Rydberg blockade on an 8×6 array, at detuning Δ = 3

48 atoms sit on a square grid of spacing 1:
  1  2  3  4  5  6
  7  8  9 10 11 12
 13 14 15 16 17 18
 19 20 21 22 23 24
 25 26 27 28 29 30
 31 32 33 34 35 36
 37 38 39 40 41 42
 43 44 45 46 47 48
A radius of 1.6 blockades 152 pairs. No such pair may be doubly excited. In units of half the Rabi frequency, H = −Σ σˣᵢ − Δk on the allowed configurations, where k counts excited atoms and Δ = 3. Bound the lowest energy E₀.

Bounds, including those on Hψ/ψ, ⟨k⟩ and the cliques' levels, are rounded outwards (lower ones down, upper ones up). Widths come from the printed bounds.

Keeping the blockade only inside the cliques {1,2,7,8}, {3,4,9,10}, {5,6,11,12}, {13,14,19,20}, {15,16,21,22}, {17,18,23,24}, {25,26,31,32}, {27,28,33,34}, {29,30,35,36}, {37,38,43,44}, {39,40,45,46}, {41,42,47,48} enlarges the space, which can only lower the energy. Each clique is then a superatom whose drive grows as √size, with lowest level −(3 + √(9 + 4×4))/2 = −4, so E₀ ≥ −12×4 = −48. Keeping it inside the larger parts {1…24} and {25…48}, with 4375 and 4375 states, certified diagonalization gives E₀ ≥ −22.282 − 22.282 = −44.564.

Off-diagonal elements are ≤ 0, so E₀ ≥ min Hψ/ψ for any ψ > 0 (Barta). The N(k) configurations with k excitations leave at most F(k) atoms free to be excited. Take ψ = 1ᵏ. Then Hψ/ψ (last column) is lowest for an excited set that leaves the most free:
k | N | such a set | F | −k − 3k − F ≥
0 | 1 | {} | 48 | −48
1 | 48 | {1} | 44 | −48
2 | 976 | {1,3} | 40 | −48
3 | 11,048 | {1,3,5} | 36 | −48
4 | 77,030 | {1,3,5,13} | 32 | −48
5 | 346,144 | {1,3,5,13,15} | 28 | −48
6 | 1,021,254 | {1,3,5,13,15,17} | 24 | −48
7 | 1,982,188 | {1,3,5,13,15,17,25} | 20 | −48
8 | 2,501,726 | {1,3,5,13,15,17,25,27} | 16 | −48
9 | 1,997,256 | {1,3,5,13,15,17,25,27,29} | 12 | −48
10 | 956,480 | {1,3,5,13,15,17,25,27,29,37} | 8 | −48
11 | 246,928 | {1,3,5,13,15,17,25,27,29,37,39} | 4 | −48
12 | 26,040 | {1,3,5,13,15,17,25,27,29,37,39,41} | 0 | −48
So this ψ gives E₀ ≥ −48.00. From above, ψ = 1.9ᵏ weights the rows by N×3.61ᵏ, mostly k = 7 (1.4%), k = 8 (6.4%), k = 9 (18.6%), k = 10 (32.1%), k = 11 (29.9%) and k = 12 (11.4%). The unrounded weights give ⟨k⟩ ≥ 10.160, so E₀ ≤ −(3 + 2/1.9)⟨k⟩ ≤ −41.17.

Now let ψ be any function of k. Barta gives E₀ ≥ −48 if every ratio r(k) = ψ(k+1)/ψ(k) has F(k)r(k) ≤ 48 − 3k − k/r(k−1). Rounding each down:
  r(0) = 48/48 → 1
  r(1) = (48 − 3 − 1/1)/44 → 1
  r(2) = (48 − 6 − 2/1)/40 → 1
  r(3) = (48 − 9 − 3/1)/36 → 1
  r(4) = (48 − 12 − 4/1)/32 → 1
  r(5) = (48 − 15 − 5/1)/28 → 1
  r(6) = (48 − 18 − 6/1)/24 → 1
  r(7) = (48 − 21 − 7/1)/20 → 1
  r(8) = (48 − 24 − 8/1)/16 → 1
  r(9) = (48 − 27 − 9/1)/12 → 1
  r(10) = (48 − 30 − 10/1)/8 → 1
  r(11) = (48 − 33 − 11/1)/4 → 1
and finally 48 − 36 − 12/1 ≈ 0 ≥ 0. This is a tridiagonal eigenproblem with squared off-diagonals (k+1)F(k) = 48, 88, 120, 144, 160, 168, 168, 160, 144, 120, 88, 48. Rayleigh's upper bound replaces F(k) by its mean (k+1)N(k+1)/N(k), giving 48, 81.3, 102, 112, 112, 106, 95.1, 80.8, 64.7, 47.9, 31.2, 15.2.

Barta's and Rayleigh's bounds, each optimized separately, with parameters counted after symmetry and widths relative to the 5.25 that driving provably gains below −36:
  ψ(k), from the two tridiagonal eigenvalues (12 parameters): [−48.00, −41.25], 129%
The larger parts do better from below, and narrow that to [−44.564, −41.25], 63%.

Elsewhere ψ(k) gives [−9.95, −9.03] at Δ = −4, [−24.01, −19.34] at Δ = 0, [−38.84, −31.86] at Δ = 2 and [−242.38, −240.76] at Δ = 20. For large Δ the ends approach −12Δ − 48/Δ and −12Δ − 15.2/Δ.